Diffusion coefficient of an exclusion process whose hops depend on four neighbours

Each site of an infinite chain is empty (0) or holds a particle (1). Strings of adjacent sites change at these rates:
001000 ⇌ 000100: 1 both ways
001001 ⇌ 000101: 1 both ways
001010 ⇌ 000110: 1 both ways
001011 ⇌ 000111: 3 both ways
011000 ⇌ 010100: 1 both ways
011001 ⇌ 010101: 1 both ways
011010 ⇌ 010110: 1 both ways
011011 ⇌ 010111: 5 both ways
101000 ⇌ 100100: 1 both ways
101001 ⇌ 100101: 1 both ways
101010 ⇌ 100110: 1 both ways
101011 ⇌ 100111: 5 both ways
111000 ⇌ 110100: 3 both ways
111001 ⇌ 110101: 5 both ways
111010 ⇌ 110110: 5 both ways
In equilibrium the sites are independent, and 0, 1 have probabilities 1/4, 3/4. Particles are conserved, so there is no gap: if nothing else is conserved, hydrodynamics predicts that a wave of small wave number k relaxes at the rate Dk². Bound the Green–Kubo coefficient D.

Bounds are rounded outwards (lower ones down, upper ones up). Percentages come from the printed bounds, and the one after “at least” is rounded down.

The density is 3/4, and the particle number's variance per site is χ = 3/16. By the Varadhan–Spohn formula, Dχ is the infimum of ΣPc(d + δG)². The sum is over the forward moves, of probability P, rate c and particle displacement d, and δG is the change in any weighted count G of local patterns. G = 0 gives Dχ ≤ (3/4096) + (9/4096) + (9/4096) + (27/4096)(3) + (9/4096) + (27/4096) + (27/4096) + (81/4096)(5) + (9/4096) + (27/4096) + (27/4096) + (81/4096)(5) + (27/4096)(3) + (81/4096)(5) + (81/4096)(5) = 1929/4096, so D ≤ 643/256.

Upper bounds. Let N count a pattern, with * for any site. Scaling one count optimally removes b²/A, where b = ΣPc·d·δG and A = ΣPc·δG². For G = N(1*111) − N(111*1), the flux Pc, in units of 1/1048576, splits by (d, δG) as (1, −1): 123930, (1, 0): 333687, (1, 1): 34020, (1, 2): 2187. The distinct gains from a pattern of up to 5 sites that contains no 0, alone or less its mirror image:
G | b | A | D ≤
N(1*11) | −27/2048 | 0.1557 | 2.506
N(1**11) | −0.02843 | 0.4769 | 2.503
N(1*111) | −0.04079 | 0.2466 | 2.476
N(1*11) − N(11*1) | −27/1024 | 351/2048 | 2.491
N(1**11) − N(11**1) | −0.05685 | 0.1283 | 2.378
N(1*111) − N(111*1) | −0.08157 | 0.1590 | 2.289
Together, N(1*111) − N(111*1) and N(1*11) − N(11*1) have A = [[83349/524288,1701/16384], [1701/16384,351/2048]] and b = (−2673/32768, −27/1024). The weights −A⁻¹b = (368/539, −20/77) remove b·A⁻¹b, and give D ≤ 2.252.

Lower bounds. Take other reversible rates a, of either sign, on the same moves, such that forward minus backward rates in a window equal h(window less its last site) − h(window less its first). Then ΣPa·δG = 0 for every G, and Cauchy–Schwarz gives Dχ ≥ (ΣPad)²/Σ(Pa²/c).
With each rule padded to 6 sites, take a = 1 for 001000→000100, 3 for 001001→000101, 6 for 001010→000110, 3 for 001011→000111, 6 for 011000→010100, 8 for 011001→010101, 6 for 011010→010110, 3 for 011011→010111, 3 for 101000→100100, 5 for 101001→100101, 8 for 101010→100110, 5 for 101011→100111, 3 for 111000→110100, 5 for 111001→110101, 3 for 111010→110110. Then h = [**1**] + 2[**1*1] + 5[**11*] − 5[**111] − 2[*1**1] − 3[*1*1*] + 5[*1*11] + 5[*11**] − 5[*111*] − 2[1**1*] + 2[1*1**] + 5[11*1*] − 5[111**], where brackets test a pattern. So Dχ ≥ (147/256)²/(1.753), and D ≥ 1.003.

Optimizing over all patterns, or all such rates, within a window:
sites | independent choices of a | D ≥ | D ≤ | seconds
2 | – | – | 2.512 | <0.01
3 | – | – | 2.512 | <0.01
4 | – | – | 2.491 | <0.01
5 | – | – | 2.251 | 0.01
6 | 3 | 1.004 | 1.893 | 0.06
7 | – | – | 1.878 | 0.2
8 | 8 | 1.199 | 1.853 | 0.8
10 | 27 | 1.401 | – | 1

So 1.401 ≤ D ≤ 1.853, a width of 24% of the upper bound. The uncorrelated estimate G = 0 is too high by at least 35%. With the same rates at other densities (a on 8 sites, G on 7):
density | bound from G = 0 | D ≥ | D ≤
1/4 | 1.325 | 1.031 | 1.236
1/2 | 2.188 | 1.116 | 1.739
9/10 | 1.543 | 0.9871 | 1.294
27/28 | 0.6525 | 0.5372 | 0.6061